Building the Kantorovich potential of five electrons on 10 sites of a triangular lattice

A finite lattice model has five electrons, at most one per site. Along two unit vectors at 60°, the sites are A (1,0), B (1,1), C (2,1), D (0,2), E (1,2), F (2,2), G (0,3), H (1,3), J (2,3), K (1,4):

  A
   B C
  D E F
   G H J
      K

The gate-screened pair energy 120(1/r − 1/√(r² + 4)) is rounded to w = 66, 24, 18, 9, 7, 4, 3 at squared distances r² = 1, 3, 4, 7, 9, 13, 16. The mean occupations are ρ = A 0.2, B 0.2, C 0.4, D 0.4, E 0.6, F 0.6, G 0.6, H 0.8, J 0.6, K 0.6. A plan is a mixture of configurations (lists of occupied sites) with these means, and V is the least mean repulsion of any plan. No quantum state with these occupations has less.

The pair energies are
   B  C  D  E  F  G  H  J  K
A 66 24 24 18  9  9  7  4  3
B    66 66 66 24 24 18  9  7
C       24 66 66 18 24 18  9
D          66 18 66 24  9  9
E             66 66 66 24 18
F                24 66 66 24
G                   66 18 24
H                      66 66
J                         66

Given any potential u on the sites, call a configuration's repulsion minus its sum of u its net energy. If c is the lowest of the 252 net energies, averaging gives V ≥ c + Σ u_i ρ_i. Start from the Fermi–Amaldi potential, 4/5 of Σ_{j≠i} w_ij ρ_j, rounded: u = A 51, B 127, C 122, D 118, E 181, F 161, G 138, H 178, J 136, K 113. The lowest is BFGJK, with c = 286 − 127 − 161 − 138 − 136 − 113 = −389, so V ≥ −389 + 711.4 = 322.4.

If every lowest configuration has at most k electrons in a set S, but ρ(S) > k, raising u on S by δ gains δ(ρ(S) − k), until a fuller configuration ties. Each step scans many sets for an S with a large gain. It lists the configurations that are lowest, then one that ties with them soonest and its present net energy. A site written twice counts double, and is raised by 2δ.
1. S = EFHJ has ρ = 2.6 but gets 2 from BFGJK. AEFGJ has 3 there, at 304 − 51 − 181 − 161 − 138 − 136 = −363, so δ = 26. Now u = (51, 127, 122, 118, 207, 187, 138, 204, 162, 113), c = −441, V ≥ 338.
2. S = CDEFGHJK has ρ = 4.6 but gets 4 from AEFGJ, BFGJK. CDEHJ has 5 there, at 387 − 122 − 118 − 207 − 204 − 162 = −426, so δ = 15. Now u = (51, 127, 137, 133, 222, 202, 153, 219, 177, 128), c = −501, V ≥ 347.
3. S = HK has ρ = 1.4 but gets at most 1 from AEFGJ, BFGJK, CDEHJ. CDFHK has 2 there, at 330 − 137 − 133 − 202 − 219 − 128 = −489, so δ = 12. Now u = (51, 127, 137, 133, 222, 202, 153, 231, 177, 140), c = −513, V ≥ 351.8.
4. S = AEFGH has ρ = 2.8 but gets 2 from BFGJK, CDEHJ, CDFHK. AEFGK has 4 there, at 261 − 51 − 222 − 202 − 153 − 140 = −507, so δ = 6/2 = 3. Now u = (54, 127, 137, 133, 225, 205, 156, 234, 177, 140), c = −519, V ≥ 354.2.
5. S = EGHJK has ρ = 3.2 but gets at most 3 from AEFGK, BFGHK, BFGJK, CDEHJ, CDFHK. CEGJK has 4 there, at 327 − 137 − 225 − 156 − 177 − 140 = −508, so δ = 11. Now u = (54, 127, 137, 133, 236, 205, 167, 245, 188, 151), c = −552, V ≥ 356.4.
6. S = ACDFGHJK has ρ = 4.2 but gets 4 from AEFGK, BFGHK, BFGJK, CDEHJ, CEGJK. CDFHK has 5 there, at 330 − 137 − 133 − 205 − 245 − 151 = −541, so δ = 11. Now u = (65, 127, 148, 144, 236, 216, 178, 256, 199, 162), c = −596, V ≥ 358.6.
7. S = AHJK has ρ = 2.2 but gets 2 from AEFGK, BFGHK, BFGJK, CDEHJ, CDFHK, CEGJK. CDHJK has 3 there, at 315 − 148 − 144 − 256 − 199 − 162 = −594, so δ = 2. Now u = (67, 127, 148, 144, 236, 216, 178, 258, 201, 164), c = −600, V ≥ 359.
8. S = AFHJ has ρ = 2.2 but gets at most 2 from AEFGK, BFGHK, BFGJK, CDEHJ, CDFHK, CDHJK, CEGJK. ADFHK has 3 there, at 250 − 67 − 144 − 216 − 258 − 164 = −599, so δ = 1. Now u = (68, 127, 148, 144, 236, 217, 178, 259, 202, 164), c = −602, V ≥ 359.2.
9. S = EFHJK has ρ = 3.2 but gets 3 from ADFHK, AEFGK, BFGHJ, BFGHK, BFGJK, CDEHJ, CDFHK, CDHJK. AEFHK has 4 there, at 343 − 68 − 236 − 217 − 259 − 164 = −601, so δ = 1. Now u = (68, 127, 148, 144, 237, 218, 178, 260, 203, 165), c = −605, V ≥ 359.4.
10. S = ACDEFGGHHJK has ρ = 6.2 but gets at most 6 from ADFHK, AEFGK, AEFHK, BFGHJ, BFGHK, BFGJK, CDEHJ, CDFHK, CDHJK, EFGJK. ACGHJ has 7 there, at 254 − 68 − 148 − 178 − 260 − 203 = −603, so δ = 2. Now u = (70, 127, 150, 146, 239, 220, 182, 264, 205, 167), c = −617, V ≥ 359.8.

No set is short now, yet the lowest configurations still can't be mixed into ρ. Maximizing over all potentials at once, a linear program, gives u = (66, 122, 146, 148, 239, 220, 185, 269, 205, 167), c = −620 and V ≥ 360. Its lowest configurations do yield a plan, which attains that bound:
probability | configuration | repulsion | sum of u
0.2 | AEGHJ | 18 + 9 + 7 + 4 + 66 + 66 + 24 + 66 + 18 + 66 = 344 | 964
0.2 | BFGHK | 24 + 24 + 18 + 7 + 24 + 66 + 24 + 66 + 24 + 66 = 343 | 963
0.2 | CDEHJ | 24 + 66 + 24 + 18 + 66 + 24 + 9 + 66 + 24 + 66 = 387 | 1007
0.2 | CDFHK | 24 + 66 + 24 + 9 + 18 + 24 + 9 + 66 + 24 + 66 = 330 | 950
0.2 | EFGJK | 66 + 66 + 24 + 18 + 24 + 66 + 24 + 18 + 24 + 66 = 396 | 1016
Hence V = 0.2·344 + 0.2·343 + 0.2·387 + 0.2·330 + 0.2·396 = 360, which is 84.76 below the mean field, Σ_{i<j} w_ij ρ_i ρ_j = 444.76. Relative to that 84.76, the gap was 44% initially, 15% after step 2, 4.2% after step 5, 0.94% after step 8 and 0.24% after step 10.